A lower bound worked in full for the aminoxyl radical (H₂NO) with N–O at 2.1 Å, (3e, 3o)

The model geometry is Cs, with these bond lengths in Å: N–O 1.26; each N–H 1.02. Angles: H1–N–H2 118°, H1–N–O 120°. From there N–O is set to 2.1 Å, the pieces moving rigidly. H is the Coulomb Hamiltonian of 3 electrons in the 3 natural orbitals of a ²A′ CASSCF/cc-pVDZ solution, with 7 inner orbitals (5 a′, 2 a″) kept full.

Orbitals (Cs labels; main atomic weights):
1 (a′): mixed; O 2p 50%, N 2p 50%
2 (a′): O 2p
3 (a′): σ*(N–O); N 2p 49%, O 2p 46%

With E_pq = Σ_σ a†_pσ a_qσ, and leaving out the constant energy of the nuclei and inner orbitals, H = Σ h_pq E_pq + ½ Σ (pq|rs)(E_pq E_rs − δ_qr E_ps). The integrals below, rounded to whole millihartrees (mEh), define this finite model, whose lower bounds say nothing about the continuum. Those not related to them by permutation symmetry are zero.
h₁₁ = −1337, h₂₂ = −1576, h₃₃ = −1265, h₁₂ = 12, h₁₃ = 277, h₂₃ = 2
(11|11) = 493, (22|22) = 820, (33|33) = 529, (11|22) = 488, (11|33) = 506, (22|33) = 500
(12|12) = 21, (13|13) = 240, (23|23) = 22
(11|12) = 2, (11|13) = −37, (11|23) = −3, (12|13) = 9, (12|22) = −8, (12|23) = −20, (12|33) = 2, (13|22) = −242, (13|33) = −33, (22|23) = −5, (23|33) = −5

Enclose its lowest doublet energy E by a trial state and a certificate short enough to check.

Energy bounds are rounded outwards (lower ones down, upper ones up), and floors on eigenvalues and the certificate's constant are rounded down. Gaps come from the printed energies.

The determinant Φ with occupations |210⟩ has E₀ = 2h₁₁ + h₂₂ + (11|11) + 2(11|22) − (12|12) = −2802. These orthogonal functions have its spin:
E₃₁²Φ/2, with coupling to Φ (13|13) = 240, lies −2h₁₁ + 2h₃₃ − (11|11) + (33|33) − 2(11|22) + 2(22|33) + (12|12) − (23|23) = 203 above it
E₂₁E₃₂Φ, with squared norm 2 and coupling to Φ −h₁₃ − (11|13) + 2(12|23) − (13|22) = −38
On Φ and these, H − E₀ has the lower triangle [0; 240, 203; −38, 18, 16]. The coefficients 1, −0.66, 0.14 give E ≤ −2802 − 242.026/1.4748 ≤ −2966.10. Full CI, which is numerically exact, gives E ≤ −2976.877, so the correlation energy E₀ − E is 174.877 mEh.

On 3 electrons, H is a sum over pairs of K = (h + h′)/2 + v, where h and h′ act on the pair's two electrons and v is their repulsion. A doublet has on average 1.5 singlet and 1.5 triplet pairs. Each costs at least K's lowest eigenvalue for its spin (the D condition). The normalized pair 11 has 2×(−1337)/2 + 493 = −844.0, and 12 has (−1337 − 1576)/2 + 488 ± 21. Here are K's blocks, as rounded lower triangles, each with a floor on its eigenvalues that was proved by exact elimination.
Singlet 11, 12, 13, 22, 23, 33: [−844.0; 11.3, −947.5; 143.5, 7.0, −555.0; 21.0, −2.8, −28.3, −756.0; 12.7, −123.5, 8.0, −5.7, −898.5; 240.0, 0, 149.2, 22.0, −5.7, −736.0] ≥ −1059.5
Triplet 12, 13, 23: [−989.5; −11.0, −1035.0; 83.5, 8.0, −942.5] ≥ −1060.2
So E ≥ −1.5×1059.5 − 1.5×1060.2 ≥ −3179.6, a gap of 116% of the correlation energy.

Holes give the Q condition. The full shell has the Fock elements F₁₁ = −1337 + 493 + 2×488 − 21 + 2×506 − 240 = 883, F₂₂ = −1576 + 820 + 2×488 − 21 + 2×500 − 22 = 1177, F₃₃ = −1265 + 529 + 2×506 − 240 + 2×500 − 22 = 1014, F₁₂ = 10, F₁₃ = −257 and F₂₃ = −23, and the energy tr(h + F) = −1104. Its 3 holes have −F for h and the same repulsion, and form 1.5 singlet and 1.5 triplet pairs.
Singlet 11, 12, 13, 22, 23, 33: [−390.0; −4.2, −521.0; 129.4, 17.5, −202.5; 21.0, −18.4, −28.3, −357.0; 12.7, −133.5, −3.0, 9.2, −573.5; 240.0, 0, 135.1, 22.0, 9.2, −485.0] ≥ −684.4
Triplet 12, 13, 23: [−563.0; −0.5, −682.5; 93.5, −3.0, −617.5] ≥ −688.4
So E ≥ −1104 − 1.5×684.4 − 1.5×688.4 = −3163.2, a gap of 107%.

Subtracting squares first does better. Let γ_pq = ⟨E_pq⟩ and Γ_pq,rs = Σ_στ ⟨a†_pσ a†_qτ a_sτ a_rσ⟩ = Γ_qp,sr = Γ_rs,pq in a real state, so that ⟨H⟩ = Σ h_pq γ_pq + ½ Σ (pr|qs) Γ_pq,rs. ‖B‖² is ⟨B†B⟩ summed over any spin components, and P†_pq = a†_p↑a†_q↓ + a†_q↑a†_p↓ (one term if p = q).
s₁ = ‖P†₁₁ + 0.78P†₁₃ + 0.66P†₃₃ + 0.04P†₁₂‖² = 2.6556 − 1.61γ₁₁ − 0.0016γ₂₂ − 1.044γ₃₃ − 0.08γ₁₂ − 2.5896γ₁₃ − 0.0624γ₂₃ + 0.5Γ₁₁,₁₁ + 0.0016Γ₁₂,₁₂ + 0.0016Γ₁₂,₂₁ + 0.6084Γ₁₃,₁₃ + 0.6084Γ₁₃,₃₁ + 0.2178Γ₃₃,₃₃ + 0.08Γ₁₁,₁₂ + 1.56Γ₁₁,₁₃ + 0.66Γ₁₁,₃₃ + 0.0624Γ₁₂,₁₃ + 0.0624Γ₁₂,₃₁ + 0.0528Γ₁₂,₃₃ + 1.0296Γ₁₃,₃₃
s₂ = ‖P†₂₂ − 0.47P†₁₂ + 0.34P†₂₃‖² = 1.673 − 0.2209γ₁₁ − 1.3365γ₂₂ − 0.1156γ₃₃ + 0.94γ₁₂ + 0.3196γ₁₃ − 0.68γ₂₃ + 0.2209Γ₁₂,₁₂ + 0.2209Γ₁₂,₂₁ + 0.5Γ₂₂,₂₂ + 0.1156Γ₂₃,₂₃ + 0.1156Γ₂₃,₃₂ − 0.94Γ₁₂,₂₂ − 0.3196Γ₁₂,₂₃ − 0.3196Γ₁₂,₃₂ + 0.68Γ₂₂,₂₃
s₃ = ‖P†₁₃ − 0.55P†₁₁ − 0.37P†₃₃ + 0.22P†₁₂‖² = 2.5362 − 1.3509γ₁₁ − 0.0484γ₂₂ − 1.1369γ₃₃ + 0.242γ₁₂ + 1.84γ₁₃ − 0.44γ₂₃ + 0.15125Γ₁₁,₁₁ + 0.0484Γ₁₂,₁₂ + 0.0484Γ₁₂,₂₁ + Γ₁₃,₁₃ + Γ₁₃,₃₁ + 0.06845Γ₃₃,₃₃ − 0.242Γ₁₁,₁₂ − 1.1Γ₁₁,₁₃ + 0.2035Γ₁₁,₃₃ + 0.44Γ₁₂,₁₃ + 0.44Γ₁₂,₃₁ − 0.1628Γ₁₂,₃₃ − 0.74Γ₁₃,₃₃
s₄ = ‖P†₁₂ + 0.67P†₂₂ − 0.56P†₂₃‖² = 3.0761 − γ₁₁ − 1.7625γ₂₂ − 0.3136γ₃₃ − 1.34γ₁₂ + 1.12γ₁₃ + 0.7504γ₂₃ + Γ₁₂,₁₂ + Γ₁₂,₂₁ + 0.22445Γ₂₂,₂₂ + 0.3136Γ₂₃,₂₃ + 0.3136Γ₂₃,₃₂ + 1.34Γ₁₂,₂₂ − 1.12Γ₁₂,₂₃ − 1.12Γ₁₂,₃₂ − 0.7504Γ₂₂,₂₃

In ⟨H⟩ − 148.4s₁ − 45.3s₂ − 18.2s₃ − 2.1s₄, these coefficients change:
constant: −2.6556×148.4 − 1.673×45.3 − 2.5362×18.2 − 3.0761×2.1 ≥ −522.5
γ₁₁: −1337 + 1.61×148.4 + 0.2209×45.3 + 1.3509×18.2 + 2.1 ≈ −1061.38
γ₂₂: −1576 + 0.0016×148.4 + 1.3365×45.3 + 0.0484×18.2 + 1.7625×2.1 ≈ −1510.64
γ₃₃: −1265 + 1.044×148.4 + 0.1156×45.3 + 1.1369×18.2 + 0.3136×2.1 ≈ −1083.48
γ₁₂: 24 + 0.08×148.4 − 0.94×45.3 − 0.242×18.2 + 1.34×2.1 ≈ −8.3
γ₁₃: 554 + 2.5896×148.4 − 0.3196×45.3 − 1.84×18.2 − 1.12×2.1 ≈ 887.98
γ₂₃: 4 + 0.0624×148.4 + 0.68×45.3 + 0.44×18.2 − 0.7504×2.1 ≈ 50.5
Γ₁₁,₁₁: 246.5 − 0.5×148.4 − 0.15125×18.2 ≈ 169.55
Γ₁₂,₁₂: 488 − 0.0016×148.4 − 0.2209×45.3 − 0.0484×18.2 − 2.1 ≈ 474.77
Γ₁₂,₂₁: 21 − 0.0016×148.4 − 0.2209×45.3 − 0.0484×18.2 − 2.1 ≈ 7.77
Γ₁₃,₁₃: 506 − 0.6084×148.4 − 18.2 ≈ 397.51
Γ₁₃,₃₁: 240 − 0.6084×148.4 − 18.2 ≈ 131.51
Γ₂₂,₂₂: 410 − 0.5×45.3 − 0.22445×2.1 ≈ 386.88
Γ₂₃,₂₃: 500 − 0.1156×45.3 − 0.3136×2.1 ≈ 494.1
Γ₂₃,₃₂: 22 − 0.1156×45.3 − 0.3136×2.1 ≈ 16.1
Γ₃₃,₃₃: 264.5 − 0.2178×148.4 − 0.06845×18.2 ≈ 230.93
Γ₁₁,₁₂: 4 − 0.08×148.4 + 0.242×18.2 ≈ −3.47
Γ₁₁,₁₃: −74 − 1.56×148.4 + 1.1×18.2 ≈ −285.48
Γ₁₁,₃₃: 240 − 0.66×148.4 − 0.2035×18.2 ≈ 138.35
Γ₁₂,₁₃: −6 − 0.0624×148.4 − 0.44×18.2 ≈ −23.27
Γ₁₂,₂₂: −16 + 0.94×45.3 − 1.34×2.1 ≈ 23.77
Γ₁₂,₂₃: −40 + 0.3196×45.3 + 1.12×2.1 ≈ −23.17
Γ₁₂,₃₁: 18 − 0.0624×148.4 − 0.44×18.2 ≈ 0.73
Γ₁₂,₃₂: −484 + 0.3196×45.3 + 1.12×2.1 ≈ −467.17
Γ₁₂,₃₃: −0.0528×148.4 + 0.1628×18.2 ≈ −4.87
Γ₁₃,₃₃: −66 − 1.0296×148.4 + 0.74×18.2 ≈ −205.32
Γ₂₂,₂₃: −10 − 0.68×45.3 + 0.7504×2.1 ≈ −39.23
Sharing each, unrounded, among its equal moments gives new integrals, and a new K.
Singlet 11, 12, 13, 22, 23, 33: [−722.29; −5.39, −803.46; 112.08, 1.36, −543.41; 21.00, 13.87, −28.28, −736.88; 12.73, −23.18, −0.08, −9.89, −786.85; 138.35, −3.45, 168.76, 22.00, 10.78, −621.62] ≥ −820.25
Triplet 12, 13, 23: [−819.01; 0.62, −806.43; 0.01, −0.08, −819.06] ≥ −819.07
So E ≥ −522.5 − 1.5×820.25 − 1.5×819.07 = −2981.48, a gap of 2.6%, and with the short trial state −2981.48 ≤ E ≤ −2966.10.

What each square buys, with the weights optimized afresh each time:
square | E ≥ with those up to it | E ≥ with all but it
s₁ | −3009.5 | −3155.1
s₂ | −2993.6 | −3009.5
s₃ | −2981.9 | −2993.6
s₄ | −2981.4 | −2981.9

A semidefinite program over all squares of aa, a†a† and a†a (DQG) certifies −2979.67 (a gap of 1.6%, in 0.01 s). Adding T1 and T2′, the sums of two squares of cubic operators whose three-electron terms cancel, gives −2976.878 (exact but for rounding).